Zero-energy scattering off a soft barrier

(a) In three dimensions H = −∇² + V (ħ²/2m = 1), with V = 6/r + 18 for r < 1 and V = 0 beyond. The regular zero-energy solution with ℓ = 0 has the radial part 1 − a/r outside. Enclose a.
(b) The regular zero-energy solution with ℓ = 1 has the radial part r(1 − a/r³) outside. The rest is as in (a).
(c) The regular zero-energy solution with ℓ = 2 has the radial part r²(1 − a/r⁵) outside. The rest is as in (a).

Bounds are rounded outwards (lower ones down, upper ones up). Gaps and percentages come from the rounded numbers as printed.

(a) Write that part as f. Then f + Kf = 1, where K takes each rⁿ in Vf to (n + 3 − rⁿ⁺²)/((n + 2)(n + 3)). K is positive for the product (f, g) = ∫Vfg r²dr, and a = (1, (1 + K)⁻¹1). The Born terms are mₖ = (1, Kᵏ1).

m₀ = (1, 1) = 3 + 6 = 9. As K ≥ 0, a ≤ 9.

K1 = 15 − 3r − 3r², so m₁ = (1, K1) = 45 + 84 − 18 − 54/5 = 501/5. Schwinger's a ≥ 2(1, g) − (g, (1 + K)g) with constant g gives a ≥ m₀²/(m₀ + m₁) = 9²/(546/5) = 135/182 > 0.7417.

m₂ = (K1, K1) = 675 + 1170 − 1053/2 − 270 + 63 + 162/7 = 15885/14. The same step on m₀ − a = (1, K(1 + K)⁻¹1) gives a ≤ m₀ − m₁²/(m₁ + m₂) = 9 − (501/5)²/(86439/70) < 0.8694.

K²1 = 357/2 − 45r − 42r² + 6r³ + 27r⁴/10, so m₃ = (K1, K²1) = 16065/2 + 13644 − 6993 − 16443/5 + 2403/2 + 12582/35 − 324/5 − 81/5 = 450621/35. With g spanned by 1 and K1, the matrix of 1 + K is M = [[546/5, 86439/70], [86439/70, 980667/70]], and b = (m₀, m₁) gives a ≥ b·M⁻¹b = 135/182 + (−20037/12740)²/(8172609/178360) > 0.7957.

So 0.7957 ≤ a ≤ 0.8694, a gap of 9.2% of a itself. Numerically (uncertified) a ≈ 0.79904. On the same scale the lower bounds 0.7417 and 0.7957 miss it by 7.2% and 0.42%, and the upper bounds 9.0000 and 0.8694 by 1026% and 8.8%. The partial sums of the Born series Σ(−1)ᵏmₖ are 9.00, −91.2, 1043 and −11831, and it diverges, since its terms have begun to grow.

(b) Write that part as rf. Then f + Kf = 1, where K takes each rⁿ in Vf to ((n + 5)/3 − rⁿ⁺²)/((n + 2)(n + 5)). K is positive for the product (f, g) = (1/3)∫Vfg r⁴dr, and a = (1, (1 + K)⁻¹1).

m₀ = (1, 1) = 1/2 + 6/5 = 17/10. As K ≥ 0, a ≤ 17/10 = 1.7.

K1 = 5 − 3r/2 − 9r²/5, so m₁ = (1, K1) = 5/2 + 27/5 − 21/10 − 54/35 = 149/35. Schwinger's a ≥ 2(1, g) − (g, (1 + K)g) with constant g gives a ≥ m₀²/(m₀ + m₁) = (17/10)²/(417/70) = 2023/4170 > 0.4851.

m₂ = (K1, K1) = 25/2 + 24 − 81/4 − 837/70 + 243/50 + 54/25 = 7919/700. The same step on m₀ − a = (1, K(1 + K)⁻¹1) gives a ≤ m₀ − m₁²/(m₁ + m₂) = 17/10 − (149/35)²/(1557/100) < 0.5361.

K²1 = 83/5 − 15r/2 − 81r²/10 + 21r³/10 + 81r⁴/70, so m₃ = (K1, K²1) = 83/2 + 1866/25 − 8211/100 − 7062/175 + 43983/1400 + 1794/175 − 1863/500 − 2187/1925 = 2347073/77000. With g spanned by 1 and K1, the matrix of 1 + K is M = [[417/70, 1557/100], [1557/100, 3218163/77000]], and b = (m₀, m₁) gives a ≥ b·M⁻¹b = 2023/4170 + (−18107/97300)²/(294198/267575) > 0.5166.

So 0.5166 ≤ a ≤ 0.5361, a gap of 3.8% of a itself. Numerically (uncertified) a ≈ 0.51765. On the same scale the lower bounds 0.4851 and 0.5166 miss it by 6.3% and 0.20%, and the upper bounds 1.7000 and 0.5361 by 228% and 3.6%. The partial sums of the Born series Σ(−1)ᵏmₖ are 1.70, −2.56, 8.76 and −21.7, and it diverges, since its terms have begun to grow.

(c) Write that part as r²f. Then f + Kf = 1, where K takes each rⁿ in Vf to ((n + 7)/5 − rⁿ⁺²)/((n + 2)(n + 7)). K is positive for the product (f, g) = (1/5)∫Vfg r⁶dr, and a = (1, (1 + K)⁻¹1).

m₀ = (1, 1) = 1/5 + 18/35 = 5/7. As K ≥ 0, a ≤ 5/7 < 0.7143.

K1 = 3 − r − 9r²/7, so m₁ = (1, K1) = 3/5 + 48/35 − 9/14 − 18/35 = 57/70. Schwinger's a ≥ 2(1, g) − (g, (1 + K)g) with constant g gives a ≥ m₀²/(m₀ + m₁) = (5/7)²/(107/70) = 250/749 > 0.3337.

m₂ = (K1, K1) = 9/5 + 18/5 − 519/140 − 82/35 + 1377/1225 + 1458/2695 = 54713/53900. The same step on m₀ − a = (1, K(1 + K)⁻¹1) gives a ≤ m₀ − m₁²/(m₁ + m₂) = 5/7 − (57/70)²/(98603/53900) < 0.3519.

So 0.3337 ≤ a ≤ 0.3519, a gap of 5.2% of a itself. Numerically (uncertified) a ≈ 0.34723. On the same scale the lower bound misses it by 3.9%, and the upper bounds 0.7143 and 0.3519 by 106% and 1.3%. The partial sums of the Born series Σ(−1)ᵏmₖ are 0.714, −0.100 and 0.915, and it diverges, since its terms have begun to grow.